An angle-dependent inverse-square term in three dimensions

(a) In polar coordinates in three dimensions, let K = −∇² − 1/r + V(θ)/r² with V = 1 + cos θ + (1/4) cos²θ (ħ²/2m = 1). Decide whether K is bounded below, and if so enclose its lowest energy E₀.
(b) As in (a), with V = 1 + 2 cos θ + (1/4) cos²θ.
(c) As in (a), with V = 6 + 9 cos θ + (1/4) cos²θ.

Bounds are rounded outwards (lower ones down, upper ones up). Gaps and percentages come from the rounded numbers as printed.

(a) Let Λ be the lowest level of the angular operator H = L² + V. The radial problem has Λ/r², so by Hardy's inequality K is bounded below if Λ > −1/4, and not if Λ < −1/4. The ground state of H has no node, so work among functions of θ alone. The angular Laplacian is Δψ = ψ″ + ψ′ cot θ, with weight sin θ. With c = cos θ ∈ [−1, 1], V = c²/4 + c + 1.

For real W(θ), integrating ‖ψ′ + Wψ‖² by parts gives H = A†A + U, with A = d/dθ + W and U = V + div W − W², where div W = W′ + W cot θ. As A†A ≥ 0, Λ ≥ inf U, and a number lies under U if the difference can be written with no negative term. With W = (bc + a) sin θ, U = b²c⁴ + 2abc³ + (a² − b² + 3b + 1/4)c² + (−2ab + 2a + 1)c − a² − b + 1, and inf U is largest near a = −0.450 and b = −0.118. For W = (−19c/160 − 9/20) sin θ,
  div W = −57c²/160 − 9c/10 + 19/160 and W² = −361c⁴/25600 − 171c³/1600 − 4823c²/25600 + 171c/1600 + 81/400
  U = 361c⁴/25600 + 171c³/1600 + 2103c²/25600 − 11c/1600 + 733/800
  U − 73/80 = (c + 1)[(289/38400)(c − 12/17)² + c²(361c/25600 + 6547/76800)] ≥ 0
so Λ ≥ 73/80 = 0.9125.

Take ψ = 1 − 7c/16, so that ψ′ = (7/16) sin θ. Averaging over the normalized measure, ⟨cⁿ⁺²⟩/⟨cⁿ⟩ = (n + 1)/(n + 3) and odd moments vanish, so ⟨c²⟩ = 1/3 and ⟨c⁴⟩ = 1/5. Then
  norm = ⟨49c²/256 − 7c/8 + 1⟩ = 49/768 + 1 = 817/768
  kinetic = ⟨−49c²/256 + 49/256⟩ = −49/768 + 49/256 = 49/384
  potential = ⟨49c⁴/1024 − 7c³/256 − 111c²/256 + c/8 + 1⟩ = 49/5120 − 37/256 + 1 = 4429/5120
and Λ ≤ (49/384 + 4429/5120)/(817/768) = 15247/16340 < 0.933109.

So K is bounded below. Its Friedrichs extension has E₀ = −1/(1 + 2√(Λ + 1/4))², which increases with Λ: E₀ ≥ −1/(1 + 2√(93/80))² > −0.100374 and E₀ ≤ −1/(1 + 2√(4833/4085))² < −0.099174.

So −0.100374 ≤ E₀ ≤ −0.099174, a gap of 1.2% of the binding energy. Numerically (uncertified) E₀ ≈ −0.0992140. On the same scale the lower bound misses it by 1.2%, and the upper by 0.040%.

(b) With c = cos θ ∈ [−1, 1], V = c²/4 + 2c + 1.

With W = (bc + a) sin θ, U = b²c⁴ + 2abc³ + (a² − b² + 3b + 1/4)c² + (−2ab + 2a + 2)c − a² − b + 1, and inf U is largest near a = −0.810 and b = −0.178. For W = (−c/6 − 4/5) sin θ,
  div W = −c²/2 − 8c/5 + 1/6 and W² = −c⁴/36 − 4c³/15 − 551c²/900 + 4c/15 + 16/25
  U = c⁴/36 + 4c³/15 + 163c²/450 + 2c/15 + 79/150
  U − 51/100 = (c + 1/4)²[(c + 1)(c/36 + 9/40) + 47/5184] + (1/32400)(c + 65/8)² ≥ 0
so Λ ≥ 51/100 = 0.51.

Take ψ = 1 − 7c/8 + c²/4, so that ψ′ = (7/8 − c/2) sin θ. Averaging over the normalized measure, ⟨cⁿ⁺²⟩/⟨cⁿ⟩ = (n + 1)/(n + 3) and odd moments vanish, so ⟨c²⟩ = 1/3, ⟨c⁴⟩ = 1/5 and ⟨c⁶⟩ = 1/7. Then
  norm = ⟨c⁴/16 − 7c³/16 + 81c²/64 − 7c/4 + 1⟩ = 1/80 + 27/64 + 1 = 459/320
  kinetic = ⟨−c⁴/4 + 7c³/8 − 33c²/64 − 7c/8 + 49/64⟩ = −1/20 − 11/64 + 49/64 = 87/160
  potential = ⟨c⁶/64 + c⁵/64 − 127c⁴/256 + 53c³/32 − 127c²/64 + c/4 + 1⟩ = 1/448 − 127/1280 − 127/192 + 1 = 6493/26880
and Λ ≤ (87/160 + 6493/26880)/(459/320) = 21109/38556 < 0.54749.

So K is bounded below. Its Friedrichs extension has E₀ = −1/(1 + 2√(Λ + 1/4))², which increases with Λ: E₀ ≥ −1/(1 + 2√(19/25))² = −1/(1 + 2√19/5)² > −0.13286 and E₀ ≤ −1/(1 + 2√(7687/9639))² < −0.12883.

So −0.13286 ≤ E₀ ≤ −0.12883, a gap of 3.1% of the binding energy. Numerically (uncertified) E₀ ≈ −0.128867. On the same scale the lower bound misses it by 3.1%, and the upper by 0.029%.

(c) With c = cos θ ∈ [−1, 1], V = c²/4 + 9c + 6.

With W = (bc + a) sin θ, U = b²c⁴ + 2abc³ + (a² − b² + 3b + 1/4)c² + (−2ab + 2a + 9)c − a² − b + 6, and inf U is largest near a = −2.26 and b = −0.457. For W = (−9c/20 − 9/4) sin θ,
  div W = −27c²/20 − 9c/2 + 9/20 and W² = −81c⁴/400 − 81c³/40 − 243c²/50 + 81c/40 + 81/16
  U = 81c⁴/400 + 81c³/40 + 94c²/25 + 99c/40 + 111/80
  U − 211/250 = (c + 7/12)²[(c + 1)(81c/400 + 1269/800) + 3/1280] + (1/64)(c + 83/200)² + 59/240000 ≥ 0
so Λ ≥ 211/250 = 0.844.

Take ψ = 1 − 3c + 2c², so that ψ′ = (3 − 4c) sin θ. Averaging over the normalized measure, ⟨cⁿ⁺²⟩/⟨cⁿ⟩ = (n + 1)/(n + 3) and odd moments vanish, so ⟨c²⟩ = 1/3, ⟨c⁴⟩ = 1/5 and ⟨c⁶⟩ = 1/7. Then
  norm = ⟨4c⁴ − 12c³ + 13c² − 6c + 1⟩ = 4/5 + 13/3 + 1 = 92/15
  kinetic = ⟨−16c⁴ + 24c³ + 7c² − 24c + 9⟩ = −16/5 + 7/3 + 9 = 122/15
  potential = ⟨c⁶ + 33c⁵ − 323c⁴/4 + 87c³/2 + 97c²/4 − 27c + 6⟩ = 1/7 − 323/20 + 97/12 + 6 = −202/105
and Λ ≤ (122/15 − 202/105)/(92/15) = 163/161 < 1.0125.

So K is bounded below. Its Friedrichs extension has E₀ = −1/(1 + 2√(Λ + 1/4))², which increases with Λ: E₀ ≥ −1/(1 + 2√(547/500))² > −0.1047 and E₀ ≤ −1/(1 + 2√(813/644))² < −0.0948.

So −0.1047 ≤ E₀ ≤ −0.0948, a gap of 9.7% of the binding energy. Numerically (uncertified) E₀ ≈ −0.10224. On the same scale the lower bound misses it by 2.4%, and the upper by 7.3%.